A three-state model of the electric field gradient at O in sulfur trioxide, bounded by hand

Sulfur trioxide, SO₃, is trigonal planar, in the yz plane with one bond along z. It has S–O = 1.45 Å. Take the Coulomb Hamiltonian Ĥ of 24 electrons (16 more are frozen) in 14 orbitals: 4a₁′² 3e′⁴ 5a₁′² 4e′⁴ 2a₂″² 5e′⁴ 1e″⁴ 1a₂′² of Hartree–Fock (RHF) in cc-pVDZ, and the lowest 2 of the 4 virtual combinations closest to the STO-3G space. A is the electric field gradient at O, Σq(3x² − r²)/r⁵ over all other charges q, about that nucleus, averaged over the 3 such atoms (in a.u.).

Keep only the RHF determinant Φ and the normalized parts 1e″² → 3a₂″² of ĤΦ and 2a₂″ → 3a₂″ of AΦ. In that order, rounding defines a finite model. With rows separated by semicolons, the energy above Φ's, in 0.01 Eh, is
H = [0, 12, 0; 12, 92, 18; 0, 18, 58],
and A = −0.0441 + 0.01B, with
B = [0, 0, 102; 0, 16, 0; 102, 0, −40].
Enclose ⟨B⟩ in the lowest eigenvector ψ of H, whose eigenvalue is E₀. Bounds are rounded outwards.

The bounds on s² and 2sΔ, and the second proof's energy U, are rounded up before they are used. Widths and the percentage come from the printed numbers.

Without its first row and column, H has Gershgorin discs that start at 92 − 18 = 74 and 58 − 18 = 40. By interlacing, its second eigenvalue is at least β = 40. The discs of B give −142 ≤ B ≤ 102. A trial vector with mean energy U and variance σ² is within an angle of ψ whose sine s obeys s² ≤ σ²/(σ² + (β − U)²). If B has mean b and variance Δ² in it, splitting ψ along and across it gives b − 2sΔ − s²(b + 142) ≤ ⟨B⟩ ≤ b + 2sΔ + s²(102 − b).

Φ itself has U = b = 0, σ² = 12² = 144 and Δ² = 102² = 10404. So s² ≤ 144/(144 + 40²) ≈ 0.0826, 2sΔ ≤ 58.7, and ⟨B⟩ lies in [−71, 68].

First-order perturbation theory gives (1, −12/92, 0/58), and 20 times that rounds to v = (20, −3, 0). Then v·v = 409, Hv = (−36, −36, −54) and Bv = (0, −48, 2040), so U = −612/409 ≈ −1.4963, σ² = 5508/409 − U² ≈ 11.228, b = 144/409 ≈ 0.352 and Δ² = 4163904/409 − b² ≈ 10180. So s² ≤ 11.228/(11.228 + 41.496²) ≈ 0.00648, 2sΔ ≤ 16.3, and ⟨B⟩ lies in [−17, 18].

Correcting each entry but the first by its residual over H_ii − U gives (20, −3 + 40.5/93.5, 54/59.5), and 5 times that rounds to v = (100, −13, 5). Then v·v = 10194, Hv = (−156, 94, 56) and Bv = (510, −208, 10000), so U = −16542/10194 ≈ −1.622719, σ² = 36308/10194 − U² ≈ 0.92849, b = 103704/10194 ≈ 10.173 and Δ² = 100303364/10194 − b² ≈ 9736. So s² ≤ 0.92849/(0.92849 + 41.623²) ≈ 0.000536, 2sΔ ≤ 4.57, and ⟨B⟩ lies in [5.5, 14.8].

Correcting each entry but the first by its residual over H_ii − U gives (100, −13 − 72.9/93.6, 5 − 64.1/59.6), and 5 times that rounds to v = (500, −69, 20). Then v·v = 255161, Hv = (−828, 12, −82) and Bv = (2040, −1104, 50200), so U = −416468/255161 ≈ −1.6321773, σ² = 692452/255161 − U² ≈ 0.049782, b = 2100176/255161 ≈ 8.231 and Δ² = 2525420416/255161 − b² ≈ 9830. So s² ≤ 0.049782/(0.049782 + 41.632²) ≈ 2.88×10⁻⁵, 2sΔ ≤ 1.07, and ⟨B⟩ lies in [7.1, 9.4].

A second proof needs no gap. If H + λB − L is positive, its mean in ψ gives λ⟨B⟩ ≥ L − E₀ ≥ L − U, with U = −1.63217 from the last v. Each L is just under the lowest eigenvalue of H + λB, found numerically, at the best of 12 round λ of each sign. For λ = 0.002 and L = −1.6165 that matrix is [1.6165, 12, 0.204; 12, 93.6485, 18; 0.204, 18, 59.5365]. Eliminating from the last row up, exactly but shown rounded, leaves [1.615801, 11.938324; 11.938324, 88.20646], and finally 1.615801 − 11.938324²/88.20646 ≈ 6×10⁻⁶. All pivots are positive, so ⟨B⟩ ≥ (−1.6165 + 1.63217)/0.002 = 7.835.

For λ = −0.002 and L = −1.65024 that matrix is [1.65024, 12, −0.204; 12, 93.61824, 18; −0.204, 18, 59.73024]. Eliminating from the last row up, exactly but shown rounded, leaves [1.649543, 12.061476; 12.061476, 88.193852], and finally 1.649543 − 12.061476²/88.193852 ≈ 4×10⁻⁶. All pivots are positive, so ⟨B⟩ ≤ (−1.65024 + 1.63217)/(−0.002) = 9.035.

The second proof's interval is 1.9 times narrower than the first proof's best. Together they put ⟨B⟩ in [7.835, 9.035], and this model's ⟨A⟩ in [0.03425, 0.04625] a.u. Diagonalization (uncertified) gives E₀ = −1.63266, a second eigenvalue of 50.7 against β = 40, and ⟨B⟩ = 8.436, of whose size the width is 14%. With all ¹A₁ states of these orbitals, ⟨A⟩ would be 0.056; the bounds cover neither the truncation nor the rounding.